Nine neutrons in the 0k17/2 shell with a Gaussian force: bounds on the lowest I = 3/2 level

Nine neutrons occupy one j = 17/2 orbit, a finite basis of 18 states. In MeV,
H = −2 n₀ − 1.14 n₂ − 0.52 n₄ − 0.26 n₆ − 0.11 n₈ + 0.12 n₁₂ + 0.24 n₁₄ + 0.38 n₁₆,
where n_J counts the pairs of angular momentum J = 0, 2, …, 16. The pair energies come, scaled and rounded, from an attraction ∝ exp(−r²/μ²) in even partial waves, and a repulsion half as strong in odd ones, with μ = 1 in units of the oscillator length. Bound E, the lowest of the 24 levels with total spin I = 3/2.

Bounds are rounded outwards (lower ones down, upper ones up), and the certificate's collected terms down. Gaps and percentages come from the printed numbers.

⟨H⟩ depends only on the mean n_J ≥ 0, so minimizing it under any conditions that every state obeys bounds E from below. There are 9·8/2 = 36 pairs, so E ≥ 36·(−2) = −72. Written as a sum over pairs, I² fixes X = 6 n₂ + 20 n₄ + 42 n₆ + 72 n₈ + 110 n₁₀ + 156 n₁₂ + 210 n₁₄ + 272 n₁₆ at I(I + 1) + 9·7·j(j + 1) = 15/4 + 20349/4 = 5091. These sum rules give −27.454, at n₀ ≈ 17.28 and n₁₆ ≈ 18.72.

The square of the rank-k multipole operator (k = 2, …, 17) can't be negative. Recoupled into pairs, it is G_k = 9 + 2 Σ R_k(J) n_J ≥ 0, with R_k(J) = −18{17/2 17/2 J; 17/2 17/2 k} (a 6j symbol). With v particles unpaired (the seniority), the quasi-spin Casimir gives n₀ = (9 − v)(11 − v)/36. The levels divide into 1 with v = 3, 4 with v = 5, 11 with v = 7 and 8 with v = 9, so n₀ ≤ 4/3.

Of these 17 inequalities the minimum violates nine. Each step imposes the violated one that raises the bound most. Only the closest runners-up are named, and bounds come from the unrounded minima.
1. G₁₇ ≈ 9 − 2 n₀ − 1.4316 n₂ − 0.6507 n₄ − 0.1839 n₆ − 0.0311 n₈ − 0.003 n₁₀ − 0.0001 n₁₂ − 3×10⁻⁶ n₁₄ − 2×10⁻⁸ n₁₆ is −25.6 there. Imposing G₁₇ ≥ 0 gives E ≥ −5.131, at n₀ ≈ 4.47, n₁₀ ≈ 21.52 and n₁₆ ≈ 10.02. In its place, G₃ (which was −33) would give −11.362, G₇ (which was −34) would give −11.378 and n₀ ≤ 4/3 would give −14.284.
2. Imposing n₀ ≤ 4/3 gives E ≥ −3.657, at n₀ = 4/3, n₂ ≈ 4.07, n₈ ≈ 16.28 and n₁₆ ≈ 14.32. In its place, G₁₅ (which was −3.8) would give −4.726, G₅ (which was −25) would give −5.060 and G₁₃ (which was −15) would give −5.088.
3. G₅ ≈ 9 − 2 n₀ − 0.983 n₂ + 0.4206 n₄ + 0.8345 n₆ + 0.0042 n₈ − 0.7209 n₁₀ − 0.0181 n₁₂ + 0.707 n₁₄ − 0.9303 n₁₆ is −10.9 there. Imposing G₅ ≥ 0 gives E ≥ −3.609, at n₀ = 4/3, n₂ ≈ 4.13, n₈ ≈ 13.67, n₁₄ ≈ 8.16 and n₁₆ ≈ 8.71. In its place, G₇ (which was −11) would give −3.628.
4. G₇ ≈ 9 − 2 n₀ − 0.2706 n₂ + 0.8762 n₄ − 0.1587 n₆ − 0.5775 n₈ + 0.556 n₁₀ − 0.1241 n₁₂ − 0.1484 n₁₄ − 0.4522 n₁₆ is −7.83 there. Imposing G₇ ≥ 0 gives E ≥ −3.575, at n₀ = 4/3, n₂ ≈ 4.2443, n₈ ≈ 7.6760, n₁₀ ≈ 6.2042, n₁₄ ≈ 10.7915 and n₁₆ ≈ 5.7507. In its place, G₁₅ (which was −1.2) would give −3.594.
5. G₃ = 9 − (9044 n₀ + 7091 n₂ + 3241 n₄ − 994 n₆ − 3766 n₈ − 3595 n₁₀ − 329 n₁₂ + 3640 n₁₄ + 1904 n₁₆)/4522 is −0.105 there. Imposing G₃ ≥ 0 gives E ≥ −3.549, at n₀ = 4/3, n₂ ≈ 4.21, n₈ ≈ 7.71, n₁₀ ≈ 6.22, n₁₄ ≈ 10.77 and n₁₆ ≈ 5.75.
Now all 17 hold, and G₁₇ is no longer tight. For a certificate, subtract the conditions with rounded multipliers, collect terms, and give all 36 pairs the lowest coefficient:
H ≥ H − 0.5122 (4/3 − n₀) − 0.1411 G₅ − 0.03998 G₇ − 0.2485 G₃ − 0.004642 (X − 5091)
≥ 19.08326 − 0.62864 n₀ − 0.62867 n₂ − 0.52912 n₄ − 0.62099 n₆ − 0.62868 n₈ − 0.62869 n₁₀ − 0.61472 n₁₂ − 0.62861 n₁₄ − 0.62865 n₁₆
≥ 19.08326 − 36·0.62869 ≥ −3.550. The unrounded certificate, which isn't printed, proves the stronger −3.549.
Leaving out one group at a time, the linear program falls to −12.784 without the odd-rank G_k and to −4.177 without seniority, and can spare the even-rank G_k.

Trial states in this sector bound E from above. The one of seniority 3, with n_J ≈ 1.33, 1.04, 1.65, 3.70, 4.60, 4.85, 6.70, 5.02, 7.10, gives E ≤ −1.472. One of greatest G₂, with n_J ≈ 0.25, 1.92, 3.05, 4.37, 4.16, 4.29, 3.98, 5.81, 8.17, gives E ≤ −0.891. The best I = 3/2 vector in 1,656 determinants (0.4 s), with n_J ≈ 1.32, 1.10, 1.58, 3.63, 4.58, 4.90, 6.80, 5.11, 6.98, gives E ≤ −1.475. The best vector's excess of 2.075 MeV over −3.550 comes from the certificate's terms (multiplier times value in the unrounded state), led by 0.2485·5.45 for G₃ (65%), 0.1411·2.46 for G₅ (17%), 0.09957·1.58 for n₄ (8%), 0.01397·6.80 for n₁₂ (5%) and 0.03998·2.18 for G₇ (4%).

For O of the form a†a†a† (T1) or a†a†a (T2), the three-body terms of O†O + OO† ≥ 0 cancel, which leaves 46 matrix conditions on the n_J, of size ≤ 9. Step 5 violates 37, above all T2 at rank 11/2. That one implies −9 n₀ − 54 n₂ + 93 n₄ + 91 n₆ − 23 n₈ − 24 n₁₀ + 17 n₁₂ + 36 n₁₄ − 34 n₁₆ ≥ 0, where step 5 has −374, and this cut alone gives −3.487. With all 46, a minimum (uncertified) has n_J ≈ 1.33, 2.70, 1.74, 3.18, 3.86, 4.52, 4.86, 6.18, 7.63.
conditions | E ≥ | gap | time
sum rules | −27.454 | 991% | <1 ms
linear program | −3.549 | 79% | 2 ms
+ T1 | −3.373 | 72% | 30 ms
+ T2 | −2.933 | 56% | 70 ms
Gaps to the upper bound are shares of the 2.621 MeV of binding below 1.146, the mean energy of all states. So −2.933 ≤ E ≤ −1.475 MeV, with the lower bound from the T2 row, whose own certificate isn't printed.

Nearby spins have these numbers of levels, two lower bounds and upper bound.
I | levels | linear program | + T1, T2 | E ≤
1/2 | 11 | −3.211 | −2.443 | −1.231
3/2 | 24 | −3.549 | −2.933 | −1.475
5/2 | 34 | −3.525 | −2.912 | −1.528
7/2 | 43 | −3.493 | −2.883 | −1.574
9/2 | 56 | −3.451 | −2.845 | −1.700
11/2 | 62 | −3.400 | −2.799 | −1.830
13/2 | 69 | −3.340 | −2.743 | −2.151
15/2 | 76 | −3.270 | −2.679 | −2.449
A further trial vector, of unrestricted spin, puts the ground state at or below −2.921. Run on all 40 possible spins, listed or not, the linear program leaves I ≤ 21/2 for it, the least bound among the rest being −2.898 at I = 23/2. Adding T1 and T2 leaves I = 3/2 or 17/2, the least bound among the rest being −2.912 at I = 5/2.